Ising network of six spins with a mode that stretches one bond and shortens another

With Pauli matrices X, Y, Z, and no cut-off on the quanta, whose energy is the unit,
H = h + a†a + gV(a + a†), g = 0.8,
h = 0.5(X₁ + X₂ + X₃ + X₄ + X₅ + X₆) + 0.25(Z₁Z₂ + Z₂Z₃ + Z₂Z₅ + Z₃Z₄ + Z₃Z₆ + Z₄Z₅ + Z₄Z₆ + Z₅Z₆),
V = Z₁Z₂ − Z₄Z₅.
Enclose the lowest energy E.

Bounds are rounded outwards (lower ones down, upper ones up). Gaps come from the printed numbers.

h has the lowest level −3.234. With |A|² = A†A, dropping |a + gV|² leaves h − 0.64V² ≥ −4.875, where
V² = 2 − 2Z₁Z₂Z₄Z₅.
The bound ignores the commutators
C = [h, V] = −i(Y₁Z₂ + Z₁Y₂ − Y₄Z₅ − Z₄Y₅),
D = [V, C] = −2(X₁ + X₂ + X₄ + X₅),
C†C = 4 + 2(X₁X₂ + X₄X₅) − 2(Y₁Z₂Y₄Z₅ + Y₁Z₂Z₄Y₅ + Z₁Y₂Y₄Z₅ + Z₁Y₂Z₄Y₅).

Eigenstates have ⟨[H, Va]⟩ = ⟨(C − V)a − gV²⟩ = 0. Adding cg times this and its adjoint turns the square into |a + g(1 − c)V − gcC|², and leaves h − g²[(1 + c²)V² − c(1 − c)D + c²C†C]. Its lowest level, a lower bound on E for any c, is at least −4.586 at c = 0.1, −4.513 at 0.15, −4.484 at 0.2, −4.648 at 0.25 and −4.952 at 0.3 (near the best of eleven values tried, 20 ms in all). For c = 0.2 the operator is
h − 0.6656V² + 0.1024D − 0.0256C†C = −1.4336 + 0.2952(X₁ + X₂ + X₄ + X₅) + 0.5(X₃ + X₆) − 0.0512(X₁X₂ + X₄X₅) + 0.25(Z₁Z₂ + Z₂Z₃ + Z₂Z₅ + Z₃Z₄ + Z₃Z₆ + Z₄Z₅ + Z₄Z₆ + Z₅Z₆) + 0.0512(Y₁Z₂Y₄Z₅ + Y₁Z₂Z₄Y₅ + Z₁Y₂Y₄Z₅ + Z₁Y₂Z₄Y₅) + 1.3312Z₁Z₂Z₄Z₅.

The adiabatic bound works with the coordinate q = (a + a†)/2 instead. The zero-point energy of an oscillator of frequency κ gives a†a ≥ (1 − κ²)q² − (1 − κ)/2, and what is left can be minimized at each q. The lowest level of h + 1.6qV is concave in q, so it lies above its chords, and its slope is at most 3.2 in size. At q = −2, −1.75, …, 2 it is at least −8.072, −7.299, −6.535, −5.785, −5.061, −4.383, −3.795, −3.38, −3.235, −3.398, −3.822, −4.408, −5.082, −5.802, −6.548, −7.31, −8.081. With κ = 0.1 the worst piece is −1.976 − 3.048q + 0.99q² − 0.45, at q ≈ 1.539, so E ≥ −4.773. A finer and wider grid gives −4.772 at κ = 0.1, and a coherent state at q = 1.5 gives E ≤ −4.297.

Ritz gives −3.641 with 1 quantum, −3.891 with 2, −4.201 with 4 and −4.3349 with 8. From below, E ≥ x if every 64×64 pivot Fₙ = h + n − x − (n + 1)g²VFₙ₊₁⁻¹V is positive, where a completed square shows Fₙ ≥ n/2 for large n. With that and Ritz at 25 quanta, E is in [−4.3380447, −4.3380446] (0.1 s). Relative to the shift from h's level (≈ 1.10) the gaps are 49% (square), 13% (commutator) and 39% (adiabatic).

uncertified means | h | V² | D | C†C
lowest level at c = 0 | −2.87 | 3.13 | 6.13 | 3.53
at c = 0.2 | −2.51 | 3.53 | 4.33 | 2.45
Ritz state, with ⟨a†a⟩ ≈ 2.1 | −2.12 | 3.66 | 2.75 | 6.25

As g varies, with the lower bounds on the left:
g | square | commutator (c) | adiabatic (κ) | E | coherent state
0.2 | −3.311 | −3.279 (0.2) | −3.285 (0.92) | [−3.261, −3.260] | −3.234
0.4 | −3.564 | −3.430 (0.25) | −3.434 (0.65) | [−3.356, −3.355] | −3.234
0.6 | −4.058 | −3.766 (0.25) | −3.847 (0.25) | [−3.607, −3.606] | −3.410
0.8 | −4.875 | −4.484 (0.2) | −4.772 (0.1) | [−4.339, −4.338] | −4.297
1.2 | −7.665 | −7.447 (0.1) | −7.845 (0.05) | [−7.361, −7.360] | −7.355
1.6 | −11.958 | −11.821 (0.05) | −12.292 (0) | [−11.794, −11.793] | −11.788